Consistent marginals for the spin-1 Heisenberg chain with three-site exchange

Each site n ∈ ℤ has a spin Sₙ of length 1 (ħ = 1), and

H = Σₙ [Sₙ·Sₙ₊₁ + 0.1 {Sₙ·Sₙ₊₁, Sₙ₊₁·Sₙ₊₂}],

where braces are an anticommutator. Bound the ground-state energy per site, e, by requiring a cluster's density matrix to look translation invariant.

Gaps and percentages come from the printed, rounded numbers.

On S₁…S₅, sharing each term equally among its copies gives

K = (1/4) (S₁·S₂ + S₂·S₃ + S₃·S₄ + S₄·S₅) + (1/30) ({S₁·S₂, S₂·S₃} + {S₂·S₃, S₃·S₄} + {S₃·S₄, S₄·S₅}),

whose translates add up to H. The lowest sectors of K begin at −0.990 for total spin 0 (6 multiplets), −1.17741 for 1 (15) and −0.917 for 2 (15). So e ≥ −1.1775 (bounds are verified and rounded outwards). Averaged over translations, the true state has the same reduced density matrix (marginal) on S₁…S₄ and S₂…S₅, and minimizing ⟨K⟩ under that condition raises the bound to −1.1184. To see what matters, each row below requires one more operator to have the same mean on all its copies in the cluster. Each was picked for its gain and simplicity, from up to 13 tried at that step.

operator | copies' means in the previous optimal density matrix | e ≥ | part of the full gain so far
Sₙ·Sₙ₊₁ | −1.76, −1.00, −1.00, −1.76 | −1.1186 | 99.7%

The multipliers of these conditions add terms that cancel between translates. Rounded, they give the certificate

K′ = (1/6) S₁·S₂ + (1/3) S₂·S₃ + (1/3) S₃·S₄ + (1/6) S₄·S₅ + (1/30) {S₁·S₂, S₂·S₃} + (1/30) {S₂·S₃, S₃·S₄} + (1/30) {S₃·S₄, S₄·S₅}.

The lowest sectors of K′ begin at −1.034 for total spin 0, −1.1186 for 1 and −0.981 for 2. So e ≥ −1.1186. The full −1.1184 uses all the conditions, in a separate certificate.

Matrix-product states of bond dimension χ give e ≤ −1.028 (χ = 2), −1.077 (χ = 4), −1.085 (χ = 8), −1.086 (χ = 16) and −1.087 (χ = 32). The best product state found has −0.800, so the correlation energy is about 0.287. The table's three lower bounds impose no condition, equal means for the terms of H, and equal marginals. The gap from the third to −1.087 is given relative to the correlation energy.

cluster | states | no condition | terms of H | marginals | gap | time
S₁S₂S₃ | 27 | −1.159 | −1.159 | −1.159 | 25% | 0.06 s
S₁…S₄ | 81 | −1.336 | −1.159 | −1.159 | 25% | 0.09 s
S₁…S₅ | 243 | −1.1775 | −1.1185 | −1.1184 | 11% | 0.1 s
S₁…S₆ | 729 | −1.222 | −1.1184 | −1.1184 | 11% | 0.3 s
S₁…S₇ | 2187 | −1.158 | −1.105 | −1.105 | 6.3% | 3 s

Hence −1.105 ≤ e ≤ −1.087. The lower bound comes from the marginals on S₁…S₇, by a separate certificate that is not printed. On S₁…S₇, operators outside H add nothing to the digits of −1.105.

uncertified mean | optimum on 5 spins | on 7 | trial state
Sₙ·Sₙ₊₁ | −1.386 | −1.365 | −1.347
{Sₙ·Sₙ₊₁, Sₙ₊₁·Sₙ₊₂} | 2.681 | 2.605 | 2.595

The optimum has entropy 1.58 bits on S₁…S₅ but 2.05 on S₁…S₄, a drop that no translation-invariant state can have. On S₁…S₇ the drop is 0.51 bits.

With coefficient g on O = {Sₙ·Sₙ₊₁, Sₙ₊₁·Sₙ₊₂}, equal marginals within S₁…S₆ and freshly optimized trial states with χ ≤ 16 give:

g | e ≥ | e ≤ | product state | gap | ⟨O⟩ at the optimum | in the trial state
0.05 | −1.269 | −1.235 | −0.900 | 10% | 3.233 | 3.210
0.1 | −1.1184 | −1.086 | −0.800 | 11% | 2.681 | 2.577
0.15 | −1.016 | −1.004 | −0.700 | 3.9% | 1.251 | 0.601
0.2 | −1.027 | −1.015 | −0.618 | 3.0% | −0.847 | −0.876
0.3 | −1.195 | −1.168 | −0.600 | 4.8% | −2.120 | −1.926